Two electrons in a triple well, in one dimension

Two electrons (ħ = m = 1) move in the continuum on the whole line, in the potential v(x) = −3 exp(−(x + 2.5)²) − 3 exp(−x²) − 3 exp(−(x − 2.5)²). They have the softened Coulomb repulsion w(r) = 1/√(r² + 0.25). E is the lowest singlet, and E′ the lowest triplet.

Bounds, including those on v and orbital energies, are rounded outwards (lower ones down, upper ones up). Gaps come from the printed numbers.

Cutting the line at ±7 with Neumann conditions can only lower E, and v ≥ −0.001 outside. With one or two electrons out there, their repulsion dropped and the rest bounded as below, the energy is at least −2.185 − 0.001 = −2.186 or −2 × 0.001 = −0.002. So a lower bound for |x| < 7 holds on the whole line, up to −2.186.

Inside the cuts, orbitals 1 to 5 have energies of at least −2.185, −2.028, −1.863, −0.741, −0.327. Dropping w gives E ≥ −2 × 2.185 = −4.370.

A preliminary trial state gives E ≤ −3.92. Bazley's inequality w ≥ P[P(w + c)⁻¹P]⁻¹P − c holds for any projection P and shift c > 0. If P keeps the orbital products with energy under the cutoff −3.92 + c, all others stay at or above −3.92, and a finite matrix gives the bound. For the orbitals (1,1) alone, ⟨w⟩ ≈ 0.819 would become 1/1.828 − 0.02 ≈ 0.527 at c = 0.02. The cutoff −3.9 keeps (1,1), (1,2), (1,3) and (2,2), where 1/(w + 0.02) ≈ [[1.828, 0, −0.716, −0.795], [0, 1.646, 0, 0], [−0.716, 0, 1.824, 1.254], [−0.795, 0, 1.254, 2.634]]. From unrounded entries and orbital energies, H becomes [[−3.721, 0, 0.184, 0.114], [0, −3.625, 0, 0], [0.184, 0, −3.202, −0.357], [0.114, 0, −0.357, −3.491]], which gives −3.928. The best trial state's main configurations in the first eight orbitals have these uncertified weights.
orbitals | energy | in that matrix's lowest state | in the best trial state
(1,1) | −2 × 2.185 = −4.370 | 0.4953 | 0.4853
(2,2) | −2 × 2.028 = −4.056 | 0.3032 | 0.3121
(1,3) | −2.185 − 1.863 = −4.048 | 0.2015 | 0.2015
(3,3) | −2 × 1.863 = −3.726 | left out | 0.0005
(1,5) | −2.185 − 0.327 = −2.512 | left out | 0.0004
all others | – | under 0.0005 | 0.0002

Rayleigh–Ritz with walls at ±7 gives upper bounds, and gaps are relative to w's effect, 0.446.
c | cutoff | Neumann states | lower | upper | gap | time
0.02 | −3.9 | 4 | −3.9278 | −3.9214 | 1.4% | 20 ms
1.5 | −2.42 | 10 | −3.92390 | −3.92329 | 0.14% | 20 ms
3 | −0.92 | 28 | −3.92372 | −3.92356 | 0.036% | 30 ms
10 | 6.08 | 145 | −3.9236724 | −3.9236631 | 0.0021% | 40 ms
So −3.9236724 ≤ E ≤ −3.9236631. Removing one electron leaves one electron in [−2.18492, −2.18491], costing 1.7387431 to 1.7387624.

The same method encloses the other state.
state | bound without w (inside the cuts) | main orbitals and weight | lower | upper | minus E
lowest triplet | −4.213 | (1,2), 90% | −3.9159290 | −3.9159232 | [0.0077341, 0.0077492]

Other repulsions give:
w | E | E′ − E
0.1/√(r² + 0.25) | [−4.29383, −4.29382] | [0.11510, 0.11512]
0.25/√(r² + 0.25) | [−4.20059, −4.20058] | [0.07034, 0.07036]
0.5/√(r² + 0.25) | [−4.08560, −4.08558] | [0.03145, 0.03148]
1.5/√(r² + 0.25) | [−3.79279, −3.79277] | [0.00238, 0.00242]